A donor off centre in a square quantum well

An electron between hard walls at z = 0 and 1 has H = ½p² − 1/r, with r measured from z = 0.25 on the axis, in effective atomic units. In the continuum, enclose E, the third level with L_z = 0, measured from ½π².

Bounds are rounded outwards (lower ones down, upper ones up), with the costs Δ rounded down, and θ and the lowest K up. Percentages come from the printed bounds, and the one after “at most” is rounded up.

With ρ the distance in the plane, 1/r ≤ 1/ρ gives the two-dimensional level n = 5/2, E ≥ −2/25.

Subband n is sin(nπz). The next six subbands, 2, 3, 4, 5, 6 and 7, cost 3, 8, 15, 24, 35 and 48 times ½π² more than the lowest, or at least Δ = 14.8, 39.4, 74, 118, 172 and 236. Hydrogen's ground state gives ⟨1/r⟩ ≤ √(2⟨K⟩) for the whole kinetic energy K. The ratio of that bound to K's excess over the threshold falls as K grows. So in the higher subbands it is greatest at their lowest K, about 19.8, where it's √39.6/14.8 ≤ θ = 0.43. So 0.57Δ is left after the attraction. Let V(ρ) be the elements of 1/r from the lowest subband, with V₁ the diagonal one. Keeping that subband alone, the planar well of depth V₁ bounds E from above. Completing a square with each higher subband's remaining cost gives the deeper well W = V₁ + ΣV²/(0.57Δ), which bounds it from below. The table shows three of the V. Its W sums five, unrounded, and charges the rest of the variance to the sixth Δ.
ρ | 1/ρ | V₁ | V to 2 | V to 3 | V to 4 | variance of 1/r | W | 1/ρ + 0.0001
0.04 | 25.0 | 6.39 | 4.5 | 1.7 | −0.65 | 33 | 9.07 | 25.0
0.08 | 12.5 | 5.02 | 2.8 | 0.69 | −0.49 | 9.9 | 5.99 | 12.5
0.2 | 5.00 | 3.26 | 1.0 | 0.0012 | −0.18 | 1.2 | 3.39 | 5.00
0.4 | 2.50 | 2.07 | 0.33 | −0.065 | −0.031 | 0.11 | 2.09 | 2.50
0.7 | 1.43 | 1.32 | 0.094 | −0.030 | −0.0014 | 0.0098 | 1.32 | 1.43
2 | 0.500 | 0.494 | 0.0054 | −0.0022 | 3.4e-4 | 3.4e-5 | 0.494 | 0.500
3 | 0.333 | 0.332 | 0.0016 | −6.8e-4 | 1.2e-4 | 3.1e-6 | 0.332 | 0.333
7 | 0.143 | 0.143 | 1.3e-4 | −5.5e-5 | 1.0e-5 | 2.0e-8 | 0.143 | 0.143
10 | 0.100 | 0.100 | 4.5e-5 | −1.9e-5 | 3.6e-6 | 2.4e-9 | 0.100 | 0.100
30 | 0.0333 | 0.0333 | 1.7e-6 | −7.0e-7 | 1.3e-7 | 3.3e-12 | 0.0333 | 0.0334
The last column is proved to exceed W, so E ≥ −0.0001 − 1²/(2·2.5²) ≥ −0.0801, which gains nothing. The mean squared separation along z is 1·(7/48 − 0.5/π²) ≈ 0.0952, so far out V₁ ≈ 1/ρ − 0.0476/ρ³.

Fine staircases put V₁'s level between −0.06802 and −0.06791, so E ≤ −0.06791. All the V² add up to the variance of 1/r in the lowest subband, so W's sum can stop after a few terms, with the remainder charged to the next Δ:
terms | next Δ | lower | gap/binding | seconds
0 | 14.8 | −0.06956 | 2.4% | 0.8
1 | 39.4 | −0.06918 | 1.9% | 0.7
2 | 74 | −0.06909 | 1.7% | 0.6
3 | 118 | −0.06906 | 1.7% | 0.6
5 | 236 | −0.06904 | 1.7% | 0.7
So one subband misses at most 1.7% of the binding energy, which is taken at the upper bound. The staircases' own error is 9.7% of the last gap.

The one-subband state has ⟨ρ⟩ ≈ 11.2 and ⟨V₁⟩ ≈ 0.129, and ⟨V²⟩/Δ is 0.0076/14.8 ≈ 5.1e-4 for 2, 6.5e-4/39.4 ≈ 1.6e-5 for 3, 1.8e-4/74 ≈ 2.4e-6 for 4, 8.5e-4/118 ≈ 7.2e-6 for 5 and 7.7e-4/172 ≈ 4.5e-6 for 6 (uncertified).

Scaling the whole geometry, with each E measured from its own subband:
width | θ | lower | upper | gap/binding
0.3 | 0.13 | −0.074403 | −0.074269 | 0.18%
0.6 | 0.26 | −0.071408 | −0.071012 | 0.56%
0.8 | 0.35 | −0.070036 | −0.069344 | 1.0%
1 | 0.43 | −0.06904 | −0.06791 | 1.7%
1.2 | 0.52 | −0.06846 | −0.06666 | 2.7%